Barta bounds for the 5dδ level of AlH¹³⁺ at R = 1

An electron in ℝ³ has H = −½Δ − 13/r_A − 1/r_B in atomic units, with A and B fixed 1 apart. With ξ = r_A+r_B and η = r_B−r_A, 5dδ is ρ²e^(2iφ)f(ξ)g(η), in cylindrical ρ and φ, where f has 2 nodes and g has no node. We enclose its energy E without any integral.

Bounds are rounded outwards (lower ones down, upper ones up). Gaps come from the printed bounds.

For E = −2p², 2r_Ar_B(H−E) acts on fg as the sum of
X = −(ξ²−1)∂² − 6ξ∂ + p²(ξ²−1) − 14ξ and Y = −(1−η²)∂² + 6η∂ + p²(1−η²) − 12η.
X's third eigenvalue α and Y's lowest β grow with p and cancel at 5dδ, so α + β ≥ 0 at some p proves E ≥ −2p². Barta's inequality, applied between the nodes, keeps them within the ranges of Xf/f and Yg/g for trial functions with the right numbers of nodes. These ratios have poles unless Xf and Yg vanish at the nodes.

From below, take p = 1.38, t = (ξ−1)/(ξ+1) in [0,1), and f = (ξ+1)^(2.08) e^(−1.38ξ)h(t). Then Xf/f has the term (2.76×5.08 − 14)ξ ≥ 0.0208, and the rest is −11.9808 − 8.4864t − [t(1−t)²h″ + (3 − 3.36t − 5.16t²)h′]/h. Put h = (t−0.348)(t−0.593)exp(∫v dt) with v ≈ −0.0221 + 0.0811t, which makes Xf vanish at 0.348 and 0.593. That makes the rest
1.7652 − 0.7965t + 0.9101t² − 0.0013t³ + 0.0167t⁴ − 0.0066t⁵,
whose turning and end values are 1.7652 at t = 0, 1.5913 at 0.44 and 1.8876 at 1. Adding the ξ term's 0.0208, α ≥ 1.612.
Put g = exp(∫v dη) with v = 1.87 − 0.12η. Then Yg/g = 1.9044 − 12η − 1.9044η² − (1−η²)(3.3769 − 0.4488η + 0.0144η²) + 6η(1.87 − 0.12η)
= −1.4725 − 0.3312η + 0.7381η² − 0.4488η³ + 0.0144η⁴,
whose turning and end values are 0.0600 at η = −1, −1.5175 at 0.31, −1.4887 at 0.83 and −1.5000 at 1. So β ≥ −1.518, α + β ≥ 0.094, and E ≥ −2(1.38)² ≥ −3.809. Here and below, coefficients are shown rounded, but each step and value uses the exact ones.

From above, take p = 1.37, and f = (ξ+1)^(2.109) e^(−1.37ξ)h(t). Then Xf/f has the term (2.74×5.109 − 14)ξ ≤ −0.00134, and the rest is −12.1057 − 8.6659t − [t(1−t)²h″ + (3 − 3.262t − 5.218t²)h′]/h. Put h = (t−0.3522)(t−0.5963)exp(∫v dt) with v ≈ 0.0271 − 0.0085t, which makes Xf vanish at 0.3522 and 0.5963. That makes the rest
1.3621 + 0.0667t − 0.0618t² − 0.0036t³ + 0.0006t⁴ − (7×10⁻⁵)t⁵,
whose turning and end values are 1.3621 at t = 0, 1.3796 at 0.52 and 1.3640 at 1. Adding the ξ term's −0.00134, α ≤ 1.379.
Put g = exp(∫v dη) with v = 1.961 − 0.274η. Then Yg/g = 1.8769 − 12η − 1.8769η² − (1−η²)(3.5715 − 1.0746η + 0.0751η²) + 6η(1.961 − 0.274η)
= −1.6946 + 0.8406η − 0.0245η² − 1.0746η³ + 0.0751η⁴,
whose turning and end values are −1.4100 at η = −1, −1.9821 at −0.51, −1.4097 at 0.52 and −1.8780 at 1. So β ≤ −1.409, α + β ≤ −0.03, and E ≤ −2(1.37)² ≤ −3.753.

At p = 1.38, α's floor 1.612 becomes 0.18 with the node 0.348 at 0.338, −4.40 with the node 0.348 at 0.358, −11.85 with the node 0.593 at 0.583 and −0.74 with the node 0.593 at 0.603. At p = 1.38, β's floor −1.518 becomes −12.72 without the coefficient 1.87 and −1.69 without the coefficient −0.12. Without (ξ+1)^(2.08), Xf/f would fall like −5.72ξ and give no bound.

Tuning p, the nodes and the polynomials in the two exponents, of the listed degrees in t and η, gives these bounds on E. It starts from a fit to the finite-difference results below. The slack is how far the floors lie under α and β at the true p.
degrees | lower | upper | gap/(−E) | slack under α, β | time
2, 0 | −5.98 | −2.19 | 100% | 2×10⁻⁵, 10 | 0.1 s
2, 1 | −3.80 | −3.53 | 7.2% | 2×10⁻⁵, 0.1 | 80 ms
3, 2 | −3.779 | −3.759 | 0.53% | <10⁻⁶, 0.02 | 0.2 s
3, 3 | −3.7758 | −3.7723 | 0.093% | <10⁻⁶, 0.003 | 0.2 s
4, 4 | −3.77546 | −3.77504 | 0.011% | <10⁻⁶, 0.0006 | 0.3 s
5, 6 | −3.775359 | −3.775344 | 0.00040% | <10⁻⁶, 3×10⁻⁵ | 0.2 s
6, 8 | −3.77535403 | −3.77535344 | 1.6×10⁻⁵% | <10⁻⁶, 1×10⁻⁶ | 0.3 s

Finite differences, uncertified, give E ≈ −3.77535 and α = −β ≈ 1.504, with f vanishing at t ≈ 0.350 and 0.595. At degree 2, the best Yg/g touches its floor at 0.32 (weight 0.82) and 1.00 (weight 0.18), the weights being the Lagrange multipliers of the search for the highest floor. As a distribution these have ⟨η⟩ = 0.44 and ⟨η²⟩ = 0.26, against the true 0.44 and 0.28.